A four-state model of the quadrupole moment Θ_xx of stannylene, bounded by hand

Stannylene, SnH₂, lies in the yz plane, with z pointing from Sn along the bisector of its two equal bonds. It has Sn–H = 1.79 Å and ∠HSnH = 90°. Take the Coulomb Hamiltonian Ĥ of 6 electrons (18 more are frozen) in 7 orbitals: 5a₁² 3b₂² 6a₁² of Hartree–Fock (RHF) in def2-TZVP (whose core potential replaces a further 28 electrons, not counted in the labels), and the span of their 4 most occupied MP2 natural virtuals. A is the quadrupole moment Θ_xx, ½Σq(3x² − r²) over all charges q, about the centre of nuclear charge (in ea₀²).

Keep only the RHF determinant Φ and the normalized parts 6a₁² → 3b₁² of ĤΦ, 3b₂ → 4b₂ of AΦ and 6a₁² → 4b₂² of ĤΦ. In that order, rounding defines a finite model. With rows separated by semicolons, the energy above Φ's, in 0.01 Eh, is
H = [0, 5, 0, 6; 5, 39, 0, 2; 0, 0, 46, −3; 6, 2, −3, 69],
and A = 5.805 + 0.1B, with
B = [0, 0, 25, 0; 0, −99, 0, 0; 25, 0, −11, 0; 0, 0, 0, 13].
Enclose ⟨B⟩ in the lowest eigenvector ψ of H, whose eigenvalue is E₀. Bounds are rounded outwards.

The bounds on s² and 2sΔ, and the second proof's energy U, are rounded up before they are used. Widths and the percentage come from the printed numbers.

Without its first row and column, H has Gershgorin discs that start at 39 − 2 = 37, 46 − 3 = 43 and 69 − 2 − 3 = 64. By interlacing, its second eigenvalue is at least β = 37. The discs of B give −99 ≤ B ≤ 25. A trial vector with mean energy U and variance σ² is within an angle of ψ whose sine s obeys s² ≤ σ²/(σ² + (β − U)²). If B has mean b and variance Δ² in it, splitting ψ along and across it gives b − 2sΔ − s²(b + 99) ≤ ⟨B⟩ ≤ b + 2sΔ + s²(25 − b).

Φ itself has U = b = 0, σ² = 5² + 6² = 61 and Δ² = 25² = 625. So s² ≤ 61/(61 + 37²) ≈ 0.0427, 2sΔ ≤ 10.4, and ⟨B⟩ lies in [−15, 12].

First-order perturbation theory gives (1, −5/39, 0/46, −6/69), and 20 times that rounds to v = (20, −3, 0, −2). Then v·v = 413, Hv = (−27, −21, 6, −24) and Bv = (0, 297, 500, −26), so U = −429/413 ≈ −1.03874, σ² = 1782/413 − U² ≈ 3.2358, b = −839/413 ≈ −2.031 and Δ² = 338885/413 − b² ≈ 816.4. So s² ≤ 3.2358/(3.2358 + 38.039²) ≈ 0.00224, 2sΔ ≤ 2.71, and ⟨B⟩ lies in [−5.0, 0.8].

Correcting each entry but the first by its residual over H_ii − U gives (20, −3 + 24.1/40, −6/47, −2 + 26.1/70), and 5 times that rounds to v = (100, −12, −1, −8). Then v·v = 10209, Hv = (−108, 16, −22, 27) and Bv = (−25, 1188, 2511, −104), so U = −11186/10209 ≈ −1.0956999, σ² = 13133/10209 − U² ≈ 0.085856, b = −18435/10209 ≈ −1.806 and Δ² = 7727906/10209 − b² ≈ 753.7. So s² ≤ 0.085856/(0.085856 + 38.096²) ≈ 5.92×10⁻⁵, 2sΔ ≤ 0.423, and ⟨B⟩ lies in [−2.24, −1.38].

A second proof needs no gap. If H + λB − L is positive, its mean in ψ gives λ⟨B⟩ ≥ L − E₀ ≥ L − U, with U = −1.0956 from the last v. Each L is just under the lowest eigenvalue of H + λB, found numerically, at the best of 12 round λ of each sign. For λ = 0.01 and L = −1.1148 that matrix is [1.1148, 5, 0.25, 6; 5, 39.1248, 0, 2; 0.25, 0, 47.0048, −3; 6, 2, −3, 70.2448]. Eliminating from the last row up, exactly but shown rounded, leaves [0.60231, 4.82917, 0.50625; 4.82917, 39.06786, 0.08542; 0.50625, 0.08542, 46.87668], then [0.59684, 4.82825; 4.82825, 39.0677], and finally 0.59684 − 4.82825²/39.0677 ≈ 0.0001. All pivots are positive, so ⟨B⟩ ≥ (−1.1148 + 1.0956)/0.01 = −1.92.

For λ = −0.01 and L = −1.0831 that matrix is [1.0831, 5, −0.25, 6; 5, 41.0731, 0, 2; −0.25, 0, 47.1931, −3; 6, 2, −3, 69.9531]. Eliminating from the last row up, exactly but shown rounded, leaves [0.56847, 4.82846, 0.00732; 4.82846, 41.01592, 0.08577; 0.00732, 0.08577, 47.06444], then [0.56847, 4.82844; 4.82844, 41.01576], and finally 0.56847 − 4.82844²/41.01576 ≈ 6×10⁻⁵. All pivots are positive, so ⟨B⟩ ≤ (−1.0831 + 1.0956)/(−0.01) = −1.25.

The second proof's interval is 1.3 times narrower than the first proof's best. Together they put ⟨B⟩ in [−1.92, −1.38], and this model's ⟨A⟩ in [5.613, 5.667] ea₀². Diagonalization (uncertified) gives E₀ = −1.0972, a second eigenvalue of 39.4 against β = 37, and ⟨B⟩ = −1.580, of whose size the width is 34%. With all ¹A₁ states of these orbitals, ⟨A⟩ would be 5.44; the bounds cover neither the truncation nor the rounding.